Inner projections for two electrons on a sphere around a magnetic monopole

Two electrons on a sphere that is pierced evenly by four flux quanta have H = ½(π₁² + π₂²) + V, with V = 5/r along the chord r, for unit radius. For a radius of 5 bohr the energy is E/25 hartree. The π are kinetic momenta, every Landau level is kept, and there is no Zeeman term. E is the lowest level with total angular momentum 0, whose states are spatially symmetric.

Bounds are rounded outwards (lower ones down, upper ones up). Gaps come from the printed numbers.

Write the state as f(r) times the free state in the lowest Landau level. On f, H = 2 + K + V, and means ⟨…⟩ have the weight r⁹ on [0, 2]. Here Krᵏ = ¼k(k + 10) rᵏ − k(k + 8) rᵏ⁻², so Kr = −9/r + (11/4)r and Kr² = −20 + 6r². Its levels are 0, 6, 14, … ⟨Krᵏ⟩ = 0 and ⟨r⟩ = 20/11 give ⟨r⁻¹⟩ = 5/9, ⟨r²⟩ = 10/3, ⟨r³⟩ = 80/13, ⟨r⁴⟩ = 80/7 and ⟨r⁵⟩ = 64/3.

Schwarz's inequality gives V ≥ |g⟩⟨g|/⟨g²/V⟩ for any g. Choosing g = (K − ε)f makes this weaker repulsion solvable: it lifts as many of K's levels above ε as the quadratic form G = ⟨fg⟩ + ⟨g²/V⟩ has negative directions. Try f = 1 + (5/9)r, with Kf = −5/r + (55/36)r and 1/V = r/5:
⟨f²⟩ = ⟨1 + (10/9)r + (25/81)r²⟩ = 1 + 200/99 + 250/243 = 10823/2673
⟨f Kf⟩ = ⟨−5/r − 25/9 + (55/36)r + (275/324)r²⟩ = −25/9 − 25/9 + 25/9 + 1375/486 = 25/486
⟨rf²⟩ = ⟨r + (10/9)r² + (25/81)r³⟩ = 20/11 + 100/27 + 2000/1053 = 85960/11583
⟨rf Kf⟩ = ⟨−5 − (25/9)r + (55/36)r² + (275/324)r³⟩ = −5 − 500/99 + 275/54 + 5500/1053 = 6145/23166
⟨r(Kf)²⟩ = ⟨25/r − (275/18)r + (3025/1296)r³⟩ = 125/9 − 250/9 + 15125/1053 = 500/1053.
So G ≈ 0.14641 − 4.1551ε + 1.4842ε², negative from 0.036 to 2.764. Hence E − 2 ≥ 2.763. This f has the exact cusp, so (K + V)f = 25/9 + (55/36)r, with mean 2.76379 and variance 4.00×10⁻⁷. Temple's bound with the free level 6 is 2.763.

At ε = 2.763, one level must be lifted:
f = 1 + 0.56r + 0.00035r²
g ≈ −5.04/r − 2.77 − 0.00728r + 0.00113295r² (used unrounded)
⟨fg⟩ ≈ ⟨−5.04/r − 5.5924 − 1.56024r − 0.00391335r² + 0.000631904r³ + 3.96533×10⁻⁷r⁴⟩ ≈ −11.2384
⟨g²/V⟩ ≈ ⟨5.08032/r + 5.58432 + 1.54926r + 0.00578221r² − 0.00124471r³ − 3.29915×10⁻⁶r⁴ + 2.56715×10⁻⁷r⁵⟩ ≈ 11.2351.
G ≈ −0.0033 < 0, so E − 2 ≥ 2.763. Bazley's projection on 1, 2, 4, 8 and 16 of K's eigenfunctions gives 2.750, 2.76321, 2.763777, 2.76378989 and 2.763790014.

Building f from the first n of 1, r, r², …, with Rayleigh–Ritz in the same, encloses E − 2. Gaps are relative to V's shift of this level, about 2.76.
n | lower | upper | gap | time
2 | 2.7637900122 | 2.7637900164 | 1.5×10⁻⁷% | 6 ms
3 | 2.76379001533 | 2.76379001536 | 1.1×10⁻⁹% | 7 ms
So 4.76379001533 ≤ E ≤ 4.76379001536.